Branching on symmetry in a 2-RDM bound: 8 electrons in 7 orbitals of aminocarbene with its N–C–H3 angle at 140°

Aminocarbene (CH₃N, SMILES [CH]N), with its N–C–H3 angle set to 140°. Bond lengths in Å: C–N 1.30; N–H4 1.03; N–H5 1.01. We keep 8 electrons in 7 localized RHF/def2-SVP orbitals, and freeze the other 8. Filled in the mean field: 1 = σ(N–H4), 2 = σ(N–H5), 3 = π(C–N), 4 = sp(C). Empty: 5 = π*(C–N), 6 = σ*(N–H4), 7 = σ*(N–H5).

H = Σ h_pq E_pq + ½ Σ (pq|rs)(E_pq E_rs − δ_qr E_ps), where E_pq = a_p†a_q + b_p†b_q, and a and b annihilate up and down electrons. Our bounds are for this finite model, defined by these rounded integrals, with h_pq = h_qp, (pq|rs) = (qp|rs) = (rs|pq) and all others zero. Repulsion integrals under 15 were replaced by their mean field. All energies are in millihartree.
h11 = −4053, h22 = −4135, h33 = −3725, h44 = −2738, h55 = −2907, h66 = −2951, h77 = −2962, h12 = −181, h14 = 96, h16 = −594, h17 = −61, h24 = −37, h26 = −27, h27 = −563, h35 = 402, h46 = 54, h47 = −59, h67 = 23
(11|11) = 772, (11|22) = 481, (11|33) = 508, (11|44) = 263, (11|55) = 352, (11|66) = 675, (11|77) = 446, (22|22) = 782, (22|33) = 515, (22|44) = 290, (22|55) = 359, (22|66) = 455, (22|77) = 680, (33|33) = 572, (33|44) = 347, (33|55) = 443, (33|66) = 471, (33|77) = 469, (44|44) = 601, (44|55) = 494, (44|66) = 262, (44|77) = 276, (55|55) = 559, (55|66) = 337, (55|77) = 335, (66|66) = 655, (66|77) = 423, (77|77) = 660
(12|12) = 22, (13|13) = 37, (16|16) = 166, (17|17) = 21, (23|23) = 38, (26|26) = 21, (27|27) = 165, (35|35) = 102, (36|36) = 19, (37|37) = 19, (45|45) = 45, (67|67) = 20
(11|12) = 27, (11|16) = 60, (11|26) = 30, (11|27) = 120, (11|35) = −122, (11|46) = −44, (11|47) = 18, (22|12) = 22, (22|16) = 124, (22|17) = 31, (22|24) = −16, (22|27) = 59, (22|35) = −121, (22|46) = −17, (22|47) = 25, (33|14) = −16, (33|16) = 122, (33|27) = 120, (33|35) = −95, (33|67) = −21, (44|16) = 41, (44|26) = −16, (44|27) = 31, (44|35) = 77, (44|46) = 50, (44|47) = −27, (44|67) = −21, (55|16) = 73, (55|27) = 70, (55|35) = 50, (55|46) = 27, (55|67) = −21, (66|12) = 16, (66|16) = 23, (66|26) = 22, (66|27) = 115, (66|35) = −106, (66|46) = −43, (66|47) = 15, (77|16) = 115, (77|17) = 24, (77|35) = −104, (77|46) = −15, (77|47) = 27
(12|17) = 16, (12|26) = 18, (12|67) = 15, (13|15) = −21, (13|23) = 17, (13|36) = 21, (14|16) = −18, (16|27) = 57, (16|35) = −46, (17|67) = 17, (23|25) = −22, (23|37) = 22, (23|57) = −15, (26|67) = 17, (27|35) = −46, (34|45) = 18, (35|46) = 22

We want a narrow window on the energy E of the lowest singlet. Does symmetry help more than further positivity conditions? The variational 2-RDM (two-electron reduced density matrix) lower bound, or bootstrap, is a semidefinite program. Its unknowns are the one- and two-body moments (expectation values), and it minimizes ⟨H⟩ under conditions that the true state meets. The moments that it finds, the minimizer, need not be those of any state. They can be taken real, and averaged over spin rotations and the changes of orbitals' signs that leave H unchanged. We start with the sum rules ⟨N⟩ = 8, ⟨E_pq N⟩ = 8⟨E_pq⟩ and ⟨S²⟩ = 0, and with ⟨O†O⟩ ≥ 0 for every O that removes two electrons (the P condition), adds two (Q) or moves one (G). Our plan from the start is to branch on a symmetry. In the first step we compare that with some cheap conditions, and then we set a target for the gap. At each later step we try further conditions, going on to larger ones, up to a limit, if none gains much. We shortlist them by their results, and from that list keep the cheapest that meets the target, or else the cheapest that gains at least three quarters as much as the best.

For orbital 1, say, n1 = E11, m1 = 2 − n1, S1 is its spin, and z1, s1 and d1 project on zero, single and double occupation. A configuration lists the number of electrons in each orbital. The upper bound comes from a trial state, here the lowest singlet eigenvector, at −17211.674. Its main configurations, with their weights rounded down, are 2222000 95.4%, 2220200 1.0%, 2202200 0.93%, 0222020 0.68%, 2022002 0.67%, 2112101 0.22%. Numbers are computed in floating point unless they are called proved. Proved bounds are rounded outwards. Unproved energies and gains can be off by 1 in their last digit, as we round them so that they add up. Working uses the printed numbers, an expectation value given without working uses the unrounded moments, and a 0 may be a small number rounded.

Step 1. P, Q and G give −17217.366, which leaves a gap of 5.692. We show a few of the moments, rounded, in units of 10⁻⁴. We mostly pick ones that differ a lot from the trial state's, or that a test below depends on.
moment | meaning | trial state | minimizer
n5 | electrons in π*(C–N) | 493 | 709
m4n5 | holes in sp(C) times electrons in π*(C–N) | 454 | 751
n5n6 | electrons in π*(C–N) times electrons in σ*(N–H4) | 52 | 372
n5n7 | electrons in π*(C–N) times electrons in σ*(N–H5) | 34 | 288
S3·S4 | spin correlation of π(C–N) and sp(C) | −2 | −51
E53 | an electron from π(C–N) to π*(C–N) | 535 | 546
E53E64 | electrons from π(C–N) to π*(C–N) and from sp(C) to σ*(N–H4) | −919 | −1605
Against the trial state, the minimizer changes the terms of H that move no electrons by +9.36. Among the others, it saves most on moving two electrons from π(C–N) and sp(C) to π*(C–N) and σ*(N–H4) (−3.02), then an electron from π(C–N) to π*(C–N) (−1.83), then a pair from σ(N–H4) to σ*(N–H4) (−1.55).
With K = n5 + n6 + n7 electrons excited, ⟨K(K − 1)⟩/⟨K⟩ would be 1 for double excitations alone. It is 1.03 in the trial state and 2.11 in the minimizer, whose excitations come in larger bunches.

To find the numbered tests, we scan thousands of simple inequalities at the minimizer, and pick a few that it breaks, favouring short ones with a large estimated gain.

(1) An odd number of electrons in sp(C) and π*(C–N) leaves a net spin. With Y = m4 − n5 + 1 and T = 2 S3 + S4 + S5, Y + 2Tz is odd, so its square is at least 1, and averaging over rotations gives 3Y² + 4T² ≥ 3.
⟨Y²⟩ = ⟨1 + 3 m4 − n5 + 2 z4 + 2 d5 − 2 m4n5⟩ = 10000 + 3(402) − 709 + 2(128) + 2(235) − 2(751) = 9721
⟨T²⟩ = ⟨3 s3 + ¾ s4 + ¾ s5 + 4 S3·S4 + 4 S3·S5 + 2 S4·S5⟩ = 3(117) + ¾(146) + ¾(238) + 4(−51) + 4(−98) + 2(1) = 45
⟨3Y² + 4T² − 3⟩ = 3(9721) + 4(45) − 30000 = −657, which is impossible. The trial state gives 183.

Erdahl's T2 condition is ⟨O†O + OO†⟩ ≥ 0 for any sum O of products of a creator followed by two annihilators. The three-body terms cancel. T2′ extends T2 by letting each of its two squares add its own single annihilators, on any of the same orbitals, to O. Braces limit O to some orbitals. Three sets in braces give the orbitals for each of O's three factors. Doublet or quartet limits O to that spin. We can ask that a few orbitals have a positive reduced density matrix, with only the electron numbers and spins that the other orbitals can complete. Its higher moments are new unknowns, shared with any other condition on those orbitals.
A condition's cost is its number of Lagrange multipliers: one for an equation or inequality, and r(r + 1)/2 for each spin block with r rows, which makes 3724 for P, Q and G. Its least eigenvalue is that of its matrix at the current minimizer, in the moments' units, with a row for each distinct product of operators. Its gain is the rise in the bound when we add it and solve again. A density matrix has a row for each allowed state. Higher moments are chosen to make the least eigenvalue as large as possible, even where kept conditions share them.
To search for good orbitals for a type of condition, we estimate the gains of many choices, solve with up to three of the most promising, and list the best. Other candidates may just take the orbitals of a numbered test. In all we solve with 13 conditions, and list 6.
condition | cost | least eigenvalue | gain
density matrix of {3,4,5} | 105 | −4.0 | 1.249
(1) for every choice of orbitals | 105 | – | 0.333
T2 on {3,4}†{3,5}{4,5} | 126 | −29 | 0.632
T2′ on {3,4,5} | 606 | −46 | 0.878
T2′ on {1,3,4,5}†{5}{1,3,4} | 606 | −32 | 0.738
quartet T2 on {1,2,4,5,6,7}†{1,5,6}{4,5,6} | 666 | −34 | 0.922

Now consider symmetry. Every term of H changes the number of electrons in {3,5} by an even amount, so an eigenstate can be taken to have a definite parity there, which is that of the number of singly occupied orbitals.
{3,5} is even in the trial state, which requires s3 − s5 = 0. The minimizer has ⟨s3 − s5⟩ = 117 − 238 = −121, which shows that it mixes in the other parity.

We can add the density matrix of such a set with both parities, or branch: solve once with only its even states and once with only its odd ones, and take the lower of the two bounds.
orbitals | both parities | even | odd | gain
{3,5} | −17217.320 | −17216.496 | −17053.785 | 0.870
As planned, we branch on {3,5}, which gains less than the best of the conditions above, even though we put a low cap on their cost. The density matrix with both parities already gives 0.046 of that gain. Adding all of T1 instead, as defined below, would gain 3.745 at a cost of 6958. The odd branch is already above the trial state, so only the even one needs more work, and its gap is 4.822. We set a target of 0.7. From now on, a density matrix keeps only the states that can occur in that branch.

Step 2.
moment | meaning | trial state | minimizer
d5 | π*(C–N) doubly occupied | 205 | 260
m1n5 | holes in σ(N–H4) times electrons in π*(C–N) | 32 | 294
n5n6 | electrons in π*(C–N) times electrons in σ*(N–H4) | 52 | 333
n6n7 | electrons in σ*(N–H4) times electrons in σ*(N–H5) | 23 | 194
E53E64 | electrons from π(C–N) to π*(C–N) and from sp(C) to σ*(N–H4) | −919 | −1496
⟨K(K − 1)⟩/⟨K⟩ is 2.05, against 1.03 in the trial state.

T1 is like T2, but for products of three annihilators. The negative eigenvalues of the whole T1 matrix, over spin orbitals, add up to −1572 in those units, with most weight on products of the orbitals 156 (9%), 237 (8%), 247 (6%) and 146 (5%). Those of T2 add up to −9439, led by 5†27 (2%), 5†46 (2%), 4†15 (2%) and 4†16 (2%).

(2) This tests the amplitude for moving an electron from σ(N–H5) to σ*(N–H4) with the T2′ operators u = E62a7, v = E67a2 and w = m4a7, writing (u,v) for ⟨u†v + vu†⟩.
(u,u) = ⟨n7 + ½ m2n6 − ½ m2n7 − ½ n6n7 − 2 S2·S6⟩ = 229 + ½(158) − ½(378) − ½(194) − 2(−3) = 28
(v,v) = ⟨n7 + ½ m2n6 − ½ m2n7 − ½ n6n7 − 2 S6·S7⟩ = 229 + ½(158) − ½(378) − ½(194) − 2(14) = −6, which is already impossible
(w,w) = ⟨m4 + 2 z4⟩ = 360 + 2(125) = 610
(u,v) = ⟨−½ n7 − ¼ m2n6 + ¼ m2n7 + ¼ n6n7 + S2·S6 − S2·S7 + S6·S7⟩ = −½(229) − ¼(158) + ¼(378) + ¼(194) + (−3) − (−31) + 14 = 31
(u,w) = ⟨E62m4⟩ = −155
(v,w) = ⟨−½ E62m4⟩ = −½(−155) = 77.5
For O = 3u − 3v + w, (O,O) = 9(28) + 9(−6) + 610 − 18(31) + 6(−155) − 6(77.5) = −1145, which is impossible. The trial state gives 578. Mixing in 1145/1723 ≈ 66% of the trial state would repair it, so alone it can close at most that much of the gap.

(3) An odd number of electrons in sp(C) leaves a net spin. With Y = m4 − 1 and T = 2 S3 + S4 + 2 S5, Y + 2Tz is odd, so 3Y² + 4T² ≥ 3.
⟨Y²⟩ = ⟨1 − m4 + 2 z4⟩ = 10000 − 360 + 2(125) = 9890
⟨T²⟩ = ⟨3 s3 + ¾ s4 + 3 s5 + 4 S3·S4 + 8 S3·S5 + 4 S4·S5⟩ = 3(123) + ¾(109) + 3(123) + 4(−21) + 8(−89) + 4(3) ≈ 36
⟨3Y² + 4T² − 3⟩ = 3(9890) + 4(36) − 30000 = −186, which is impossible. The trial state gives 13.1.

We solve with 27 conditions, and list 12. From a long list like this one we also drop some at random, but never the best of all.
condition | cost | least eigenvalue | gain
(3) alone | 1 | – | 0.086
(2) alone | 1 | – | 0.117
(2) with any coefficients | 6 | −60 | 0.118
density matrix of {3,4,5} | 37 | −5.1 | 0.460
(3) for every choice of orbitals | 105 | – | 0.127
T2′ on {3,5}†{4}{3,5} | 115 | −25 | 0.311
density matrices of {1,4,6}, {1,6,7}, {2,6,7} and {3,4,5} | 352 | −5.1 | 1.438
T1 on {1,2}{3,6,7}{1,2,3,6,7} | 510 | −18 | 0.558
T2 on {3,5}†{3,5}{1,2,4,6} | 664 | −38 | 0.679
T1 on {1,2,4,6,7} | 875 | −37 | 1.080
T2 on {3,4,5}†{1,4}{1,3,5,6} | 1266 | −29 | 0.695
T1 on {3,6,7}{1,2,3,7}{1,3,4,6,7} | 1730 | −28 | 1.248
We keep the density matrices of {1,4,6}, {1,6,7}, {2,6,7} and {3,4,5}, and the gap falls to 3.384.

Step 3.
moment | meaning | trial state | minimizer
m2n7 | holes in σ(N–H5) times electrons in σ*(N–H5) | 325 | 365
n5n6 | electrons in π*(C–N) times electrons in σ*(N–H4) | 52 | 216
n5n7 | electrons in π*(C–N) times electrons in σ*(N–H5) | 34 | 203
E23E31 | electrons from π(C–N) to σ(N–H5) and from σ(N–H4) to π(C–N) | 0 | −66
E53E64 | electrons from π(C–N) to π*(C–N) and from sp(C) to σ*(N–H4) | −919 | −1216
⟨K(K − 1)⟩/⟨K⟩ is 1.75, against 1.03 in the trial state.

The negative eigenvalues of T1 add up to −897, led by 156 (10%), 136 (7%), 237 (7%) and 146 (6%). Those of T2 add up to −5322, led by 3†16 (2%), 5†27 (2%), 3†35 (2%) and 5†16 (2%).

(4) This tests the amplitude for moving an electron from σ(N–H4) to σ(N–H5) with the T2′ operators u = a2E23, v = E73a7, w = E13a2 and x = E21a3.
(u,u) = ⟨m2 − z2 − 2 S2·S3⟩ = 135
(v,v) = ⟨n7 − d7 − 2 S3·S7⟩ = 134
(w,w) = ⟨m1 − ½ m1m2 − ½ m1m3 + ½ m2m3 − 2 S1·S3⟩ = 133
(x,x) = ⟨m2 − ½ m1m2 + ½ m1m3 − ½ m2m3 − 2 S1·S2⟩ = 196
(u,v) = ⟨−¼ m2n7 + S2·S7⟩ = −125
(u,w) = ⟨−E21 + ½ m2E21 + E23E31⟩ = −95
(u,x) = ⟨½ m2E21 + ½ E23E31⟩ = −27
(v,w) = ⟨−½ E71E27⟩ = 12
(v,x) = ⟨−½ E21n7⟩ = −19
(w,x) = ⟨−½ E21²⟩ = −22
For O = 6u + 5v + 3w + x, (O,O) = 36(135) + 25(134) + 9(133) + 196 + 60(−125) + 36(−95) + 12(−27) + 30(12) + 10(−19) + 6(−22) = −1603, which is impossible. The trial state gives 1504. So alone it can close at most 1603/3107 ≈ 52% of the gap.

A triangle inequality says that the probabilities of an occupation pattern on three spin orbitals and of its opposite have a nonnegative sum.
We solve with 24 conditions, and list 12.
condition | cost | least eigenvalue | gain
(4) alone | 1 | – | 0.057
quartet T2 on {1,2,3,5} | 300 | −20 | 0.283
T2 on {3,5}†{3,5}{1,2,7} | 378 | −24 | 0.306
T1 on {1,6}{1,2,4,7}{1,4,6,7} | 510 | −13 | 0.233
density matrices of {1,2,3,5} and {2,3,5,7} | 536 | −1.6 | 0.813
quartet T1 | 630 | −16 | 0.372
all triangle inequalities | 728 | 0.46 | 0.000
density matrix of {1,2,3,7} | 871 | −0.76 | 0.479
T1 on {1,2,4,6,7} | 875 | −16 | 0.459
T1 on {3,6,7}{1,2,3,7}{1,3,4,6,7} | 1730 | −15 | 0.514
T1 on {1,2,3,4,6,7} | 2695 | −19 | 0.822
T1 on {1,2,3,6}{1,2,4,7}{1,5,6,7} | 3931 | −28 | 1.015
We keep the density matrices of {1,2,3,5} and {2,3,5,7}, and the gap falls to 2.571.

Step 4.
moment | meaning | trial state | minimizer
m1n5 | holes in σ(N–H4) times electrons in π*(C–N) | 32 | 147
m2n7 | holes in σ(N–H5) times electrons in σ*(N–H5) | 325 | 349
n5n6 | electrons in π*(C–N) times electrons in σ*(N–H4) | 52 | 179
E62m4 | an electron from σ(N–H5) to σ*(N–H4), times holes in sp(C) | −10 | −122
E53E64 | electrons from π(C–N) to π*(C–N) and from sp(C) to σ*(N–H4) | −919 | −1170
Against the trial state, the minimizer changes the terms of H that move no electrons by +5.79. Among the others, it saves most on moving two electrons from π(C–N) and sp(C) to π*(C–N) and σ*(N–H4) (−1.11), then two electrons from σ(N–H4) and σ(N–H5) to σ*(N–H4) and σ*(N–H5) (−0.97), then two electrons from σ(N–H5) and π(C–N) to π*(C–N) and σ*(N–H5) (−0.88).
⟨K(K − 1)⟩/⟨K⟩ is 1.44, against 1.03 in the trial state.

The negative eigenvalues of T1 add up to −583, led by 156 (10%), 146 (9%), 247 (7%) and 457 (6%). Those of T2 add up to −2900, led by 5†16 (3%), 4†16 (3%), 3†16 (3%) and 6†56 (3%).

(5) This tests the amplitude for moving an electron from σ(N–H5) to σ*(N–H4) with the T2′ operators u = a2E26, v = E76a7, w = m4a2 and x = E67a7.
(u,u) = ⟨m2 − z2 − 2 S2·S6⟩ = 204 − 76 − 2(−3) = 134
(v,v) = ⟨n7 − d7 − 2 S6·S7⟩ = 211 − 78 − 2(2) = 129
(w,w) = ⟨m4 + 2 z4⟩ = 295 + 2(125) = 545
(x,x) = ⟨½ n6 + d7 − ½ n6n7⟩ = ½(234) + 78 − ½(65) = 162.5
(u,v) = ⟨−¼ m2n7 + S2·S7⟩ = −¼(349) + (−36) ≈ −123
(u,w) = ⟨E62m4⟩ = −122
(u,x) = 0
(v,w) = 0
(v,x) = ⟨½ E76²⟩ = ½(49) = 24.5
(w,x) = 0
For O = 10u + 9v + 2w − x, (O,O) = 100(134) + 81(129) + 4(545) + 162.5 + 180(−123) + 40(−122) − 20(0) + 36(0) − 18(24.5) − 4(0) = −1269.5, which is impossible. The trial state gives 2081. So alone it can close at most 1269.5/3350.5 ≈ 38% of the gap.

We solve with 15 conditions, and list 11.
condition | cost | least eigenvalue | gain
(5) alone | 1 | – | 0.031
quartet T1 | 630 | −13 | 0.246
all triangle inequalities | 728 | 0.26 | 0.000
T1 on {1,2,7}{1,4,6,7}{2,4,6,7} | 796 | −13 | 0.381
density matrix of {2,4,6,7} | 902 | −0.37 | 0.554
T2′ on {1,2,4,6}†{1,2,4}{1,6,7} | 3609 | −13 | 0.451
T1 on {1,2,3,6}{1,2,4,7}{1,5,6,7} | 3931 | −17 | 0.529
all of T1 | 6958 | −28 | 1.093
T2′ on {1,3,4,5,6}†{1,4,6}{3,5,6,7} | 9668 | −20 | 0.497
T2 on {1,3,4,5,6}†{1,4,6}{1,2,3,5,6} | 10345 | −25 | 0.711
T2′ on {1,2,4,6,7} | 10455 | −31 | 1.042
We keep all of T1, and the gap falls to 1.478.

Step 5.
moment | meaning | trial state | minimizer
m1n5 | holes in σ(N–H4) times electrons in π*(C–N) | 32 | 86
m4n6 | holes in sp(C) times electrons in σ*(N–H4) | 33 | 91
n5n6 | electrons in π*(C–N) times electrons in σ*(N–H4) | 52 | 117
E53E64 | electrons from π(C–N) to π*(C–N) and from sp(C) to σ*(N–H4) | −919 | −1058
E72E53 | electrons from σ(N–H5) to σ*(N–H5) and from π(C–N) to π*(C–N) | 939 | 1010
⟨K(K − 1)⟩/⟨K⟩ is 1.29, against 1.03 in the trial state.

The whole T1 matrix has hardly any negative part. The negative eigenvalues of T2 add up to −537, led by 4†16 (4%), 3†35 (4%), 4†45 (3%) and 4†35 (3%).

We solve with 6 conditions, and list 5.
condition | cost | least eigenvalue | gain
quartet T1 | 630 | 0 | 0.000
all triangle inequalities | 728 | 0.96 | 0.000
density matrix of {1,2,4,6} | 902 | −0.19 | 0.207
T2′ on {1,2,4,6,7} | 10455 | −10 | 0.311
quartet T2 | 10878 | −5.9 | 0.394
The last addition has cut the gain of quartet T1 from 0.246 to 0.000. We keep T2′ on {1,2,4,6,7}, and the gap falls to 1.167.

Step 6.
moment | meaning | trial state | minimizer
m1n5 | holes in σ(N–H4) times electrons in π*(C–N) | 32 | 82
m4n6 | holes in sp(C) times electrons in σ*(N–H4) | 33 | 85
n5n6 | electrons in π*(C–N) times electrons in σ*(N–H4) | 52 | 111
E53 | an electron from π(C–N) to π*(C–N) | 535 | 552
E72E53 | electrons from σ(N–H5) to σ*(N–H5) and from π(C–N) to π*(C–N) | 939 | 1005
⟨K(K − 1)⟩/⟨K⟩ is 1.25, against 1.03 in the trial state.

The negative eigenvalues of T2 add up to −290, led by 3†35 (7%), 3†45 (5%), 4†35 (5%) and 1†16 (4%).

condition | cost | least eigenvalue | gain
all triangle inequalities | 728 | 1.2 | 0.000
all of T2′ | 74781 | −22 | 1.034
We keep all of T2′, and the gap falls to 0.133.

That meets the target. Without branching, the same additions and the density matrix of {3,5} with both parities would leave 0.135. For comparison, the even branch would leave 1.905 with all of T1 at a cost of 6958, or 0.139 with all of T2′ at a cost of 74781.

For the conditions that we kept, the Lagrange multipliers write H as a constant plus terms with nonnegative expectation values (a sum-of-squares certificate, too long to print). Rounding them and the trial state, checking in exact arithmetic and rounding the result outwards proves that the odd branch is at least −17053.785, and that −17211.807 ≤ E ≤ −17211.673.
Evaluating the certificate in the trial state shows where the remaining gap is, rounded so as to add up: 0.005 in Q, 0.038 in G, 0.001 in the density matrices of {1,4,6}, {1,6,7}, {2,6,7} and {3,4,5}, 0.004 in all of T1 and 0.085 in all of T2′. The other conditions have under 0.001 each.